Bounds on the spread of a π₂ hole in 2-hydroxyfuran

2-Hydroxyfuran, C₄H₄O₂, is the planar ring O–C(OH)–CH–CH–CH, numbered 1 to 5 in that order, with O6 on C2. The ring atoms lie on a circle in the yz plane, with z pointing from its centre to O1 and numbers increasing from +z towards +y, and outside bonds are radial (120° angles within substituents, O–H turned towards the next ring atom). It has O1–C2 = 1.32, C2–C3 = 1.39, C3–C4 = 1.43, C4–C5 = 1.37, C5–O1 = 1.36, C2–O6 = 1.33, O–H = 0.97 and C–H = 1.09 Å. Ĥ is the Coulomb Hamiltonian of 8 π electrons (36 more are frozen) in 6 orbitals: π₁² π₂² π₃² π₄² of Hartree–Fock (RHF) in cc-pVDZ, and the 2 virtual π combinations closest to the STO-3G space. Its rounded integrals define a finite-basis problem, not the continuum one. Energies are in eV, with totals counted from E(RHF) = −303.493 Eh. The Fock levels are π₁ −18.18 (45% on O1), π₂ −15.37 (68% on O6), π₃ −10.62 (39% on C4), π₄ −7.86 (35% on C5), π₅ 7.25 (34% on C2) and π₆ 9.73 (35% on C4). Percentages are uncertified weights of orbitals on atoms and, below, of vectors in excitations i → a of the RHF determinant (only the largest are listed).

ψ is the lowest of 105 ¹A′ states (in Cs). An electron is suddenly removed from π₂. Bound the probability F(t) that the ion is left less than t above ψ, from k Lanczos steps on the normalized hole state. Their diagonal and off-diagonal elements a_k and b_k are fixed by its first 2k energy moments (ψ comes from an untimed, verified diagonalization). Bounds are rounded outwards. Widths are taken from the printed bounds; other table entries, intermediate steps and diagnostics use unrounded values.

The π₂ spin orbital has occupation 0.9981, and its hole spreads over 210 ²A″ states with mean a₁ = 15.264, against Koopmans' 15.37. The variance, b₁² = 4.045², is 17% π₁ π₂ → π₅, 15% π₂ π₄ → π₅ and 11% π₂ π₄ → π₆. By Cantelli, F(7) ≤ 4.045²/(4.045² + 8.264²) ≈ 0.194 and F(31) ≥ 15.736²/(4.045² + 15.736²) ≈ 0.938.

With a₂ = 34.039 and b₂ = 8.955, the orthonormal polynomials at t = 19 are p₁ = 3.736/4.045 = 0.9236 and p₂ = (−15.039×0.9236 − 4.045)/8.955 = −2.0028. So a line at 19 can hold at most 1/(1 + 0.9236² + 2.0028²) ≈ 0.171. It does so when the Lanczos matrix is extended to 3×3 with the diagonal element 19 − 8.955×0.9236/(−2.0028) ≈ 23.1, which gives the rounded weights 0.8086 at 13.8, 0.1705 at 19 and 0.0209 at 39.6. By the Chebyshev–Markov–Stieltjes inequalities, its weight below t, without and with that line, encloses the true one: F(19) is in [0.808, 0.980]. No gap is needed.

The chain goes on with (a, b) = (32.4, 10.9), (39.7, 18.4), …, and 32 steps take 2 ms. The table bounds F(t), and its last row the most that any cell of a fine partition of the energy axis can hold:
t | k = 1 | k = 2 | k = 4 | k = 8 | k = 16 | k = 32
7 | [0, 0.194] | [0, 0.027] | [0, 0.003] | [0, 0.001] | [0, 0.001] | [0, 0.001]
11 | [0, 0.474] | [0, 0.139] | [0, 0.027] | [0, 0.016] | [0, 0.002] | [0.001, 0.002]
13 | [0, 0.762] | [0, 0.487] | [0, 0.234] | [0, 0.203] | [0, 0.085] | [0.001, 0.002]
15 | [0, 0.996] | [0.065, 0.973] | [0.357, 0.942] | [0.419, 0.936] | [0.479, 0.926] | [0.497, 0.568]
17 | [0.155, 1] | [0.618, 0.977] | [0.784, 0.955] | [0.830, 0.946] | [0.898, 0.936] | [0.923, 0.929]
19 | [0.460, 1] | [0.808, 0.980] | [0.858, 0.967] | [0.891, 0.954] | [0.924, 0.940] | [0.928, 0.934]
23 | [0.785, 1] | [0.904, 0.985] | [0.910, 0.982] | [0.926, 0.972] | [0.934, 0.962] | [0.938, 0.954]
31 | [0.938, 1] | [0.946, 0.999] | [0.962, 0.992] | [0.971, 0.989] | [0.977, 0.987] | [0.980, 0.986]
any one line | ≤ 1 | ≤ 0.97 | ≤ 0.93 | ≤ 0.89 | ≤ 0.64 | ≤ 0.50

Diagonalization (uncertified) finds the main lines 0.50 at 13.65 (46% π₂ hole), 0.43 at 15.03 (39% π₂ hole), 0.0085 at 19.53 (46% π₃ π₄ → π₆) and 0.0092 at 23.98 (25% π₂ π₄ → π₅). The widest interval left, at t = 15, is 0.03 eV from the line at 15.03. By k = 32, at least 50% of the π₂ hole is provably outside its strongest line.

For each hole, the same bounds on F at a window's two ends bound the weight in it:
hole | occupation | a₁ | b₁ | k | heaviest Ritz line | window | weight in it
π₁ | 0.996 | 18.17 | 4.18 | 32 | 0.574 at 16.85 | 15 to 19 | [0.636, 0.752]
π₂ | 0.998 | 15.26 | 4.04 | 32 | 0.496 at 13.65 | 12 to 16 | [0.922, 0.923]
π₃ | 0.980 | 11.06 | 3.30 | 32 | 0.918 at 10.23 | 8 to 12 | [0.917, 0.918]
π₄ | 0.968 | 8.50 | 2.77 | 32 | 0.952 at 7.95 | 6 to 10 | [0.952, 0.953]